Blume–Emery–Griffiths model on the breathing pyrochlore lattice, with J₁, J₂, K₁ and D

The infinite breathing pyrochlore lattice has sites (0,0,0), (2,2,0), (2,0,2), (0,2,2), repeated with periods (5,5,0), (5,0,5) and (0,5,5), with metric R² = x² + y² + z². Each site has a spin S = 0 or ±1, and H = Σ J SᵢSⱼ + Σ K Sᵢ²Sⱼ² + Σ D Sᵢ², counting each pair once, with couplings labelled by symmetry class.

class | R² | example | pairs per site
1 | 8 | (0,0,0) to (2,2,0) | 3/2
2 | 18 | (−3,−3,0) to (0,0,0) | 3/2

Bound the ground-state energy per site, E₀, for (J₁, J₂, K₁, D) = (3, −1, 1, 2), (3, 1, −1, 1), (−4, −2, 2, 1) and (3, −1, −1, 1).

With spatial averages Q = ⟨S²⟩, C = ⟨SᵢSⱼ⟩ and X = ⟨Sᵢ²Sⱼ²⟩, the energy per site is E = (3/2)J₁C₁ + (3/2)J₂C₂ + (3/2)K₁X₁ + DQ. An inequality that holds in every state of a small cluster can be averaged over all the cluster's symmetry images. That makes it a linear constraint on these moments in any configuration, periodic or not. Below, a, b, c, … are the values on a cluster's sites, in order, and brackets give the classes of their pairs. Each step adds a constraint that the last optimum violates, and minimizes E again. The steps were picked from a wider search, with the final certificate known.

For (3, −1, 1, 2), E = 2Q + (9/2)C₁ − (3/2)C₂ + (3/2)X₁. Term by term, E ≥ −6 at the moments (Q, C₁, C₂, X₁) = (0, −1, 1, 0).
On the pair a (−3,−3,0), b (0,0,0) [in class 2], the integer N = b−a has ⟨N⟩ = 0 and ⟨N²⟩ = 2Q − 2C₂, so N(N−1) ≥ 0 gives L₁ = Q − C₂ ≥ 0. It was −1 at the last optimum; now linear programming gives E ≥ −9/2 at (0, −1, 0, 0).
On (0,0,0), (2,2,0) [in class 1], ab + a²b² ≥ 0 in all 3² states, so L₂ = C₁ + X₁ ≥ 0. It was −1; now E ≥ −3 at (0, −1, 0, 1).
On the sites of L₂, a² + b² − 2a²b² ≥ 0 in all 3² states, so L₃ = Q − X₁ ≥ 0. It was −1; now E ≥ −5/2 at (1, −1, 1, 1).
On the equilateral triangle a (0,0,0), b (2,2,0), c (2,0,2) [all pairs in class 1], 2a² + 2b² + 2c² + 3ab + 3ac + 3bc − a²b² − a²c² − b²c² ≥ 0 in all 3³ states, so L₄ = 2Q + 3C₁ − X₁ ≥ 0. It was −2; now E ≥ −1 at (1, −1/2, 1, 1/2).
On the sites of L₂, −a² − b² + a²b² ≥ −1 in all 3² states, so L₅ = 1 − 2Q + X₁ ≥ 0. It was −1/2; now E ≥ −2/3 at (2/3, −1/3, 2/3, 1/3).
On the regular tetrahedron a (0,0,0), b (2,2,0), c (2,0,2), d (0,2,2), add these lines, whose means follow the arrows:
  a² + b² + c² + d² → 4Q
  2(ab + ac + ad + bc + bd + cd) → 12C₁
Over 3⁴ states the least sum is 0, so L₆ = Q + 3C₁ ≥ 0. It was −1/3; now E ≥ −3/10 at (3/5, −1/5, 3/5, 1/5).
On the sites of L₆, add:
  −2(a² + b² + c² + d²) → −8Q
  ab + ac + ad + bc + bd + cd → 6C₁
  a²b² + a²c² + a²d² + b²c² + b²d² + c²d² → 6X₁
Over 3⁴ states the least sum is −4, so L₇ = 2 − 4Q + 3C₁ + 3X₁ ≥ 0. It was −2/5; now E ≥ −1/4 at (1/2, −1/6, 1/2, 1/6).
The certificate is E + 1/4 = (3/2)L₁ + (9/8)L₂ + L₆ + (1/8)L₇, in which no term is negative. From above, a search of periodic cells suggests S = −1 at (0,−3,−3), (−3,0,−3), (−3,−3,0), (0,0,0); S = +1 at (0,2,2), (−3,5,2), (−3,2,5), (0,5,5); otherwise S = 0, with periods (10,0,0), (0,10,0), (0,0,10) (16-site cell). Per cell SᵢSⱼ sums to −4 over 24 and 12 over 24 pairs, which matches the optimum, so E₀ = −1/4.
Relative to the ordering energy (a uniformly random configuration’s energy minus this one’s), 2 + 1/4 = 9/4, the gap went 256%, 189%, 122%, 100%, 33%, 19%, 2.2%, 0, and dropping one constraint reopens it to 56% (L₁), 6.7% (L₂), 11% (L₆) or 2.2% (L₇). For general couplings the multipliers are −3J₂/2 on L₁, (9J₂ + 15K₁ + 6D − 3J₁)/8 on L₂, (J₁ − K₁)/2 on L₆ and (J₁ − 3J₂ − K₁ − 2D)/8 on L₇. Varying D alone, the proof holds for 1/2 ≤ D ≤ 5/2. Below 1/2 the structure is beaten by S = −1 where y ≡ 0, 7 mod 10; otherwise S = +1 (8-site cell), with moments (1, −1/3, 1, 1). Above 5/2 it is beaten by S = 0 everywhere, with moments (0, 0, 0, 0).

For (3, 1, −1, 1), E = Q + (9/2)C₁ + (3/2)C₂ − (3/2)X₁. With L₁ to L₇, E ≥ −7/2 at (1, −1/3, −1, 1).
On (−3,0,−3), (−3,−3,0), (0,0,0) [all pairs in class 2], ab + ac + bc ≥ −1 in all 3³ states, so L₈ = 1 + 3C₂ ≥ 0. It was −2; now E ≥ −5/2 at (1, −1/3, −1/3, 1).
The certificate is E + 5/2 = (3/2)L₆ + (1/2)L₈ + (1/2)(1 − Q) + (3/2)(1 − X₁). Take S = −1 where z ≡ 2 mod 5; otherwise S = +1 (4-site cell). Per cell SᵢSⱼ sums to −2 over 6 and −2 over 6 pairs, which matches the optimum, so E₀ = −5/2.
Relative to the ordering energy, 5/2, the gap went 40%, 0, and dropping one constraint reopens it to 40% (L₈). Dropping just L₆ costs nothing. As C₁ = −1/3 + (1/3)L₆ + (1/3)(1 − Q), any configuration within ε of E₀ has −1/3 ≤ C₁ ≤ −1/3 + (2/3)ε.

For (−4, −2, 2, 1), E = Q − 6C₁ − 3C₂ + 3X₁. With L₁ to L₈, E ≥ −7 at (1/2, 1, 1/2, 0).
On the sites of L₂, −ab + a²b² ≥ 0 in all 3² states, so L₉ = −C₁ + X₁ ≥ 0. It was −1; now E ≥ −5 at (1, 1, 1, 1).
The certificate is E + 5 = L₁ + 3L₉ + 3(1 − C₁) + 2(1 − C₂). Take S = +1 everywhere. Per cell SᵢSⱼ sums to 6 over 6 and 6 over 6 pairs, which matches the optimum, so E₀ = −5.
Relative to the ordering energy, 2 + 5 = 7, the gap went 29%, 0, and dropping one constraint reopens it to 29% (L₉). Dropping just L₁ costs nothing. For general couplings the multipliers are D on L₁, 3K₁/2 on L₉, (−3J₁ − 3K₁)/2 on (1 − C₁) and (−3J₂ − 2D)/2 on (1 − C₂). Varying D alone, the proof holds for 0 ≤ D ≤ 3.

For (3, −1, −1, 1), E = Q + (9/2)C₁ − (3/2)C₂ − (3/2)X₁. With L₁ to L₉, E ≥ −7/2 at (1, −1/3, 1, 1).
The certificate is E + 7/2 = (3/2)L₆ + (1/2)(1 − Q) + (3/2)(1 − C₂) + (3/2)(1 − X₁). Take S = −1 where y ≡ 0, 7 mod 10; otherwise S = +1 (8-site cell). Per cell SᵢSⱼ sums to −4 over 12 and 12 over 12 pairs, which matches the optimum, so E₀ = −7/2.
The simpler choice of S = −1 where z ≡ 2 mod 5; otherwise S = +1 (4-site cell) has moments (1, −1/3, −1/3, 1), so the certificate's nonzero term is 1 − C₂ = 4/3, and it lies (3/2)·(4/3) = 2 above the lower bound.

The searches whose results were kept took 0.3 s.